Onsager's lower bound for Am⁷⁺

The americium ion Am⁷⁺ has 88 electrons and a fixed nucleus, with H = Σᵢ(−½∇ᵢ² − 95/rᵢ) + W (continuum, nonrelativistic, atomic units), where W sums 1/rᵢⱼ over 3828 pairs. Bound its lowest energy E by replacing W with a one-electron potential.

Bounds are rounded outwards (lower ones down, upper ones up). Gaps and percentages come from the printed numbers.

The Hartree–Fock determinant [Xe] 4f¹⁴ 5d¹⁰ 5f⁵ 6s² 6p³ ⁹H gives E ≤ −27684. Its repulsion, 10030, is a spherical Hartree energy of 10482 less X = 452 for exchange and self-interaction. Dropping W leaves hydrogenic shells with 2, 8, 18, 32 and 28 electrons, so E ≥ −95²(2/2 + 8/8 + 18/18 + 32/32 + 28/50) = −41154.

Smear each electron into a unit cloud ∝ exp(−|x − xᵢ|²/s²). By Newton's theorem two clouds repel by at most 1/rᵢⱼ, and the 88 clouds minus any screening charge σ have positive Coulomb energy, a square that we drop. If σ is a sum of Gaussians with charges q and radii a,

W ≥ Σᵢu(rᵢ) − D,  u(r) = Σq erf(r/√(a² + s²))/r − 1/(√(2π)s),  D = ΣΣqq′/√(π(a² + a′²)).

The electrons are now independent, so E is at least the sum of the 88 lowest levels of −½∇² − 95/r + u, less D. One Gaussian, with q = 68.6, a = 0.21 and s = 0.055, makes u = 68.6 erf(r/√0.047125)/r − 1/(0.055√(2π)) and D = 68.6²/(0.21√(2π)) ≤ 8940.04. Sturm counts bound the levels from below, per electron: 1s² −4164.02, 2s² −790.11, 2p⁶ −786.95, 3s² −203.09, 3p⁶ −197.38, 3d¹⁰ −185.20, 4s² −63.50, 4p⁶ −58.93, 4d¹⁰ −49.14, 5s² −35.07, 5p⁶ −33.23, 4f¹⁴ −33.11, 5d¹⁰ −29.57, 6s² −24.05, 5f⁸ −23.95, so E ≥ −20312.86 − 8940.04 ≥ −29253.

Mean radii run from 0.016 to 1.6, so let each electron take, at each r, the allowed s that makes u largest. Each row refits the parameters (the first four rows start from the later ones), and its gap is measured from −27684.

Gaussians in σ | total charge | allowed widths | E ≥ | gap | gap/X | seconds
1 | 68.6 | 0.055 | −29253 | 1569 | 3.47 | 0.7
5 | 87.26 | 0.043 | −28644 | 960 | 2.12 | 0.7
4 | 87.2 | 0.025, 0.091 | −28305 | 621 | 1.37 | 0.9
5 | 87.1 | 0.02, 0.05, 0.14 | −28220 | 536 | 1.19 | 1
1 | 66.2 | all | −28972 | 1288 | 2.85 | 0.5
2 | 79.8 | all | −28239 | 555 | 1.23 | 0.8
3 | 85.4 | all | −28143 | 459 | 1.02 | 2
4 | 87 | all | −28124 | 440 | 0.973 | 2
5 | 87.4 | all | −28122 | 438 | 0.969 | 3

Of the first row's gap, more Gaussians alone remove 39%, free widths alone 18%, and both 72%.

With the single width 0.043, (q, a) = (0.86, 0.043), (4.7, 0.053), (15.7, 0.1), (37.5, 0.27), (28.5, 0.84) gives D ≤ 9901.88 and, per electron, the lower bounds 1s² −4076.31, 2s² −732.03, 2p⁶ −721.10, 3s² −191.56, 3p⁶ −182.42, 3d¹⁰ −161.68, 4s² −56.95, 4p⁶ −52.26, 4d¹⁰ −42.54, 4f¹⁴ −28.33, 5s² −21.90, 5p⁶ −19.99, 5d¹⁰ −16.40, 6s² −13.19, 6p⁶ −12.63, 5f² −12.22, so E ≥ −18741.54 − 9901.88 ≥ −28644.

The last row's (q, a) = (1.7, 0.015), (5.2, 0.042), (14.3, 0.1), (35.1, 0.26), (31.1, 0.75) gives D ≤ 10433.99 (the unrounded sum of self-energies near 76.9, 257, 816, 1890, 514 and cross terms near 224, 271, 259, 79.5, 774, 782, 243, 2033, 663, 1552). At a few radii, with one term for each Gaussian and the smeared electron's self-energy last, adding the terms as rounded:

r | best s | u(r) | screened charge 95 − ru
0.01 | 0.011 | 94 + 133 + 160 + 152 + 47 − 36 = 550 | 89.5
0.03 | 0.017 | 53 + 113 + 155 + 151 + 47 − 23 = 496 | 80.1
0.1 | 0.036 | 17.0 + 51.5 + 116.8 + 143.9 + 46.5 − 11.1 = 364.6 | 58.5
0.3 | 0.083 | 5.7 + 17.3 + 47.6 + 103.0 + 44.2 − 4.8 = 213.0 | 31.1
1 | 0.30 | 1.70 + 5.20 + 14.30 + 35.09 + 28.61 − 1.33 = 83.57 | 11.4
3 | 1.2 | 0.57 + 1.73 + 4.76 + 11.69 + 10.34 − 0.33 = 28.76 | 8.7

Its lowest levels, beside those of the bare nucleus:

subshell | electrons | −95²/2n² | level ≥ | running sum
1s | 2 | −4513 | −3979.41 | −7958.82
2s | 2 | −1128 | −702.92 | −9364.66
2p | 6 | −1128 | −682.86 | −13461.82
3s | 2 | −501 | −183.39 | −13828.60
3p | 6 | −501 | −173.11 | −14867.26
3d | 10 | −501 | −153.42 | −16401.46
4s | 2 | −282 | −50.38 | −16502.22
4p | 6 | −282 | −45.48 | −16775.10
4d | 10 | −282 | −36.17 | −17136.80
4f | 14 | −282 | −23.15 | −17460.90
5s | 2 | −181 | −13.97 | −17488.84
5p | 6 | −181 | −11.98 | −17560.72
5d | 10 | −181 | −8.42 | −17644.92
6s | 2 | −125 | −4.80 | −17654.52
5f | 8 | −181 | −4.18 | −17687.96

So E ≥ −17687.96 − 10433.99 ≥ −28122, and the gap of 438 is 1.6% of the upper bound's size and 4.4% of the repulsion. Compared with the determinant, the lowest filling has 3 more in 5f, with 3 fewer in 6p. Deleting each Gaussian in turn, without refitting, costs 78, 355, 1272, 2709 and 623.

Evaluating each step in the determinant splits the gap (uncertified):

source | first row | last row
smearing | 623 | 189
square: clouds about their spherical mean | 361 | 244
square: that mean minus σ | 477 | 2
the rest: orbital relaxation, mesh and rounding | 108 | 3

The hole energy, u minus the potential of σ, stands in for exchange. Per electron:

orbital | ⟨r⟩ | s there | exchange | hole energy | ratio
1s | 0.016 | 0.012 | −33.5 | −51.5 | 1.5
2s | 0.066 | 0.027 | −14.1 | −24.4 | 1.7
2p | 0.056 | 0.024 | −14.0 | −27.0 | 1.9
3s | 0.16 | 0.050 | −7.29 | −13.2 | 1.8
3p | 0.16 | 0.050 | −7.16 | −13.9 | 1.9
3d | 0.14 | 0.045 | −7.02 | −14.7 | 2.1
4s | 0.35 | 0.096 | −3.97 | −7.21 | 1.8
4p | 0.35 | 0.096 | −3.81 | −7.32 | 1.9
4d | 0.34 | 0.093 | −3.55 | −7.34 | 2.1
4f | 0.33 | 0.091 | −3.13 | −7.25 | 2.3
5s | 0.71 | 0.21 | −1.83 | −3.49 | 1.9
5p | 0.74 | 0.22 | −1.67 | −3.38 | 2.0
5d | 0.82 | 0.24 | −1.35 | −3.08 | 2.3
5f | 1.0 | 0.30 | −0.990 | −2.33 | 2.4
6s | 1.5 | 0.50 | −0.580 | −1.43 | 2.5
6p | 1.6 | 0.55 | −0.585 | −1.31 | 2.2

Summed over the determinant's electrons, hole energies overshoot exchange by 36, 99, 129, 123, 38 and 3.9 in shells n = 1, 2, 3, 4, 5 and 6. The gap is 111 times the 6p orbital's binding energy, 3.95, far too coarse for ionization energies.